Spectral gap of a quantum graph with 14 vertices and 20 wires

The wires are AB, AC, BM, DE, DI, EK, FG, HK, IJ of length 1; AL, BE, CD, CE, DF, EG, FH, GH, GI, JK, JN of length 2. The Hamiltonian is −d²/dx², with ψ continuous and outgoing slopes that add up to zero at each vertex, so λ₁ = 0. Bound the gap λ₂. Which wire's length matters most?

Bounds are rounded outwards (lower ones down, upper ones up). Percentages and ratios come from the printed bounds.

Cutting AL, BM or JN disconnects the graph, so rearrangement compares it only with an interval of the same length 31 (Nicaise): λ₂ ≥ π²/961 ≥ 0.0102.

From above, take ψ linear on each wire, with A = 7, B = 6, C = 4, D = −1, E = 0, F = −3, G = −3, H = −3, I = −3, J = −4, K = −2, L = 10, M = 7, N = −6.

wire | ℓ | ∫ψ′² | ∫ψ | ∫ψ²
AB | 1 | 1 | 13/2 | 127/3
AC | 1 | 9 | 11/2 | 31
AL | 2 | 9/2 | 17 | 146
BE | 2 | 18 | 6 | 24
BM | 1 | 1 | 13/2 | 127/3
CD | 2 | 25/2 | 3 | 26/3
CE | 2 | 8 | 4 | 32/3
DE | 1 | 1 | −1/2 | 1/3
DF | 2 | 2 | −4 | 26/3
DI | 1 | 4 | −2 | 13/3
EG | 2 | 9/2 | −3 | 6
EK | 1 | 4 | −1 | 4/3
FG | 1 | 0 | −3 | 9
FH | 2 | 0 | −6 | 18
GH | 2 | 0 | −6 | 18
GI | 2 | 0 | −6 | 18
HK | 1 | 1 | −5/2 | 19/3
IJ | 1 | 1 | −7/2 | 37/3
JK | 2 | 2 | −6 | 56/3
JN | 2 | 2 | −10 | 152/3
all | 31 | 151/2 | −5 | 1430/3

With its mean removed, λ₂ ≤ (151/2)/(1430/3 − (−5)²/31) = 14043/88510 ≤ 0.1587.

On all such functions, ∫ψ′² − 0.15∫ψ² has the diagonal (2.3, 2.3, 1.75, 2.7, 3.1, 1.75, 2.15, 1.75, 2.3, 1.75, 2.3, 0.4, 0.95, 0.4) and the off-diagonals −1.025 for ℓ = 1 and −0.55 for ℓ = 2. Of its pivots 2.30, 1.84, 1.18, 2.44, 1.80, 1.58, 1.19, 0.814, −0.066, 17.7, 8.65, 0.180, 0.198, 0.068, one is negative, so these functions' gap exceeds 0.15. The rest of a general ψ vanishes at the vertices, adds its energy without a cross term, and costs at least π²/4. By Cauchy–Schwarz, 1/λ₂ ≤ 1/0.15 + 4/π², so λ₂ ≥ 0.1414. Dividing the wires into equal elements, the same two arguments give:

length | nodes | lower | upper | width/upper | time
1 | 25 | 0.1501 | 0.1525 | 1.6% | 2 ms
1/2 | 56 | 0.15049 | 0.15108 | 0.39% | 3 ms
1/4 | 118 | 0.15057 | 0.15072 | 0.10% | 7 ms
1/8 | 242 | 0.150590 | 0.150627 | 0.025% | 40 ms

On a wire of length ℓ, a solution of energy k² is fixed by its end values, which allows an exact count. The number of levels below k² is Σ⌊kℓ/π⌋ plus the number of negative Gaussian pivots of the vertex matrix with diagonal Σ cot kℓ and off-diagonals −1/sin kℓ.

Here every kℓ is below π, so only the pivots count.

k | pivots, A to N | count
0.38806 | 5.91, 4.73, 3.01, 6.25, 4.51, 4.02, 2.96, 1.94, −0.958, 11.8, 18.1, 0.429, 0.404, 0.00025 | 1
0.38807 | 5.91, 4.73, 3.01, 6.25, 4.51, 4.02, 2.96, 1.94, −0.959, 11.8, 18.1, 0.429, 0.404, −4.4×10⁻⁵ | 2

The count alone gives 0.1505905 ≤ λ₂ ≤ 0.1505984, and its lower bound is 15 times the first one.

Shortening a wire cannot lower λ₂. Here each in turn loses a length of 1/2.

wire | trial ψ at its vertices | new λ₂ ≥ | new λ₂ ≤ | change of midpoint
BE | 6, 0 | 0.16233 | 0.16234 | +7.8%
CD | 4, −1 | 0.15766 | 0.15767 | +4.7%
CE | 4, 0 | 0.15533 | 0.15534 | +3.1%
AC | 7, 4 | 0.16521 | 0.16522 | +9.7%
AL | 7, 10 | 0.16422 | 0.16423 | +9.1%
EG | 0, −3 | 0.15371 | 0.15372 | +2.1%
DF | −1, −3 | 0.15230 | 0.15231 | +1.1%
DI | −1, −3 | 0.15643 | 0.15644 | +3.9%
EK | 0, −2 | 0.15867 | 0.15868 | +5.4%
JK | −4, −2 | 0.15334 | 0.15335 | +1.8%
JN | −4, −6 | 0.15470 | 0.15471 | +2.7%
AB | 7, 6 | 0.15824 | 0.15825 | +5.1%
BM | 6, 7 | 0.15704 | 0.15705 | +4.3%
DE | −1, 0 | 0.15199 | 0.15200 | +0.93%
HK | −3, −2 | 0.15228 | 0.15229 | +1.1%
IJ | −3, −4 | 0.15421 | 0.15422 | +2.4%
FG | −3, −3 | 0.15168 | 0.15169 | +0.72%
FH | −3, −3 | 0.15194 | 0.15195 | +0.90%
GH | −3, −3 | 0.15193 | 0.15194 | +0.89%
GI | −3, −3 | 0.15185 | 0.15186 | +0.84%

Among these, the largest rise is 9.7%, for AC.